Exactly solvable pieces for the mixed-spin (5/2, 1/2) Heisenberg model on the two-sublattice hyperhoneycomb lattice, J = (1, 1)

Spins 5/2 (A sites) and 1/2 (B sites) sit on the infinite hyperhoneycomb lattice (the three-coordinated net (10,3)-b). Its 3D cell has four sites (A1, A2, B1, B2), and B1(0,1,0) is B1 shifted by (0,1,0) cells. Each cell's six bonds form two symmetry classes:
class 1, J₁ = 1: A1–B2, A2–B1 (making dimers)
class 2, J₂ = 1: A1–B1, A1–B1(0,1,0), A2–B2(0,0,−1), A2–B2(1,0,−1) (making chains)
H = Σ J Sᵢ·Sⱼ counts each bond once, with ħ = 1. Bound the ground-state energy per site, e.

Decimal bounds are rounded outwards (lower ones down, upper ones up). Gaps and percentages come from the printed numbers.

Let cₖ be the mean of ⟨S·S⟩ over class k. The classes have 1/2 and 1 bonds per site, so e = (1/2)c₁ + c₂. An operator inequality on a small piece, averaged over its symmetry copies, constrains c₁ and c₂ in any state. Minimizing e under such constraints gives a lower bound. A piece's sites are numbered as listed, and a sum of spins shares its letter with its quantum number.

Single bonds allow −7/4 ≤ c₁, c₂ ≤ 5/4 for spins 1/2 and 5/2, so e ≥ −21/8, with the optimum c = (−7/4, −7/4).

Stars.
(a) On the three-arm star {B1, A1, A2, A1(0,−1,0)}, K = S₂+S₃+S₄ and T = S₁+K give S₁·K = (1/2)T(T+1) − (1/2)K(K+1) − 3/8, with minimum −17/4 at (K, T) = (15/2, 7) (next −15/4 at (13/2, 6), then −13/4 at (11/2, 5)). Its bonds 1–3 (class 1) and 1–2, 1–4 (class 2) give c₁ + 2c₂ ≥ −17/4, which the last optimum's −21/4 violates.
By (a), e = (1/2)(c₁ + 2c₂) ≥ −17/8, now at c = (−7/4, −5/4).

Trial states give upper bounds.
Put B1 and B2 down and A1 and A2 up in every cell. Then 2 of 2 and 4 of 4 bonds are antiparallel, so c = (−5/4, −5/4) and e ≤ −15/8 = −1.875.
On each antiparallel bond, with i up and j down, now apply exp(−2iθ SˣᵢSʸⱼ), and write s = sin θ, u = cos θ. These gates commute, and a partner of spin S shortens a site's mean spin by u^(2S). Summing 2S over a site's partners gives m = 3 (A1, A2) and 15 (B1, B2). With g = uᵐ⁻¹, a gated bond's ⟨S·S⟩ is multiplied by gᵢgⱼ + s(gᵢ + gⱼ):
  c₁ = −(5/4)u¹⁶ − (5/4)su² − (5/4)su¹⁴
  c₂ = −(5/4)u¹⁶ − (5/4)su² − (5/4)su¹⁴
At s = 0.12, c ≈ (−1.3964, −1.3964) and e ≤ −2.0946.

Each row keeps the pieces above it, except in the last column. Gaps run from the exact fractions above to the −2.0946 of the gated state, relative to its magnitude.
pieces added | inequalities kept for these pieces (the strongest for each left side) | e ≥ | gap | e ≥ from these and single bonds
single bonds | 4 | −2.6250 | 25% | −2.6250
stars | 3 | −2.1250 | 1.5% | −2.1250
Of the inequalities kept in all rows together, two aren't printed above, as no bound in the table needs them.

So −2.1250 ≤ e ≤ −2.0946. With e ≤ −2.0946, the inequalities above force c₁ ≤ −0.689; c₂ ≤ −1.219.

Varying J₂ alone also uses:
  2c₂ ≥ −3, from equal weights on the two-arm star {B1, A1, A1(0,−1,0)}
The bound is then a broken line:
J₂ | optimal c | e ≥
0 to 1 | (−7/4, −5/4) | −7/8 − (5/4)J₂
1 to 2 | (−5/4, −3/2) | −5/8 − (3/2)J₂